Ring puckering of 1,3-dioxetane

Let x measure the puckering of the four-membered ring in 1,3-dioxetane (SMILES C1OCO1), as mass-weighted distance from planarity along a relaxed path, in units of 0.94 √u Å. In cm⁻¹, on the whole line,

H = −19.1 d²/dx² + V, V = 174.8x² + 85.1x⁴.

V was fitted to MP2/def2-TZVPP energies for |x| ≤ 1.3 (rms error 0.6 cm⁻¹); the rounded numbers define H. Bound the lowest even and odd levels, E₀ and E₁, and their difference δ. All claims are about this model, not about experiment.

Bounds, including derived ones and any figure marked "at most", are rounded outwards (lower ones down, upper ones up). Widths, ratios and the percentage come from the printed numbers.

V has a single minimum, at x = 0, with harmonic quantum 115.6. A tangent to V as a function of x² is an oscillator that lies under it:

V ≈ −1.915 + 200.33x² + 85.1(x² − 0.15)².

Dropping the last term gives E₀ ≥ 59.94, from −1.915 + √(19.1·200.33). That falls short of the best upper bound below by 5.6% of the zero-point energy, 63.48. The tangent at x² = 0.4 gives E₁ ≥ 190.71, from −13.616 + 3√(19.1·242.88).

Bazley and Fox keep part of what was dropped: R² ≥ RPR for any projector P. For that take

V = −490.176 + 583.28x² + 85.1(x² − 2.4)².

Its oscillator has states |n⟩ at −490.176 + 105.549(2n + 1), and R = x² − 2.4 has ⟨n|R|n⟩ = 0.09048(2n + 1) − 2.4 and ⟨n + 2|R|n⟩ = 0.09048√((n + 1)(n + 2)). The rest of V is 85.1R². With P on the first N states of a given parity, only finitely many levels move. For N = 1, R|0⟩ = −2.31|0⟩ + 0.128|2⟩, so the even block is

[69.287, −25.149; −25.149, 38.964],

with lowest eigenvalue at least 24.75; the first unmoved even level is 459.8. The smaller of the two bounds E₀, and is still below the tangent bound. Upper ends in the table are Ritz values in the same N + 1 states.

N | E₀ | E₁ | δ | width/final δ | time
1 | [24, 64] | [187, 200] | [123, 176] | 0.39 | 8 ms
2 | [63.422, 63.481] | [199.22, 199.59] | [135.73, 136.17] | 0.0032 | 6 ms
3 | [63.4727, 63.4803] | [199.556, 199.582] | [136.075, 136.110] | 0.00026 | 10 ms
4 | [63.480049, 63.480067] | [199.580756, 199.580837] | [136.10068, 136.10079] | 8.1×10⁻⁷ | 10 ms
5 | [63.4800581, 63.4800662] | [199.580789, 199.580836] | [136.10072, 136.10078] | 4.4×10⁻⁷ | 10 ms
6 | [63.480065829, 63.480065887] | [199.58083352, 199.58083370] | [136.10076, 136.10077] | 7.3×10⁻⁸ | 10 ms

The two brackets separate at N = 1. At N = 3 the lower bound on E₀ is off by at most 0.0074 and the upper one by at most 0.00024. The last row also gives E₂ in [351.65103, 351.65116] and E₃ in [516.18640, 516.18659]. So the fundamental of 1,3-dioxetane is 1.177 times the harmonic one, and the next spacing, in [152.07019, 152.07033], is provably larger than δ.

With the same V and other masses, and R chosen afresh for each:

change | kinetic coefficient | N | E₀ | δ | lower end/136.10076
D for H throughout | 13.7 | 5 | [53.1242, 53.1243] | [113.11, 113.12] | 0.831
T for H throughout | 10.8 | 6 | [46.8036, 46.8037] | [99.186, 99.187] | 0.729

Gaps and ratios use the printed bounds unless stated. Intermediate decimals and uncertified values are each rounded from full precision. The final bounds are the row N = 6, and the worked block is the row N = 1.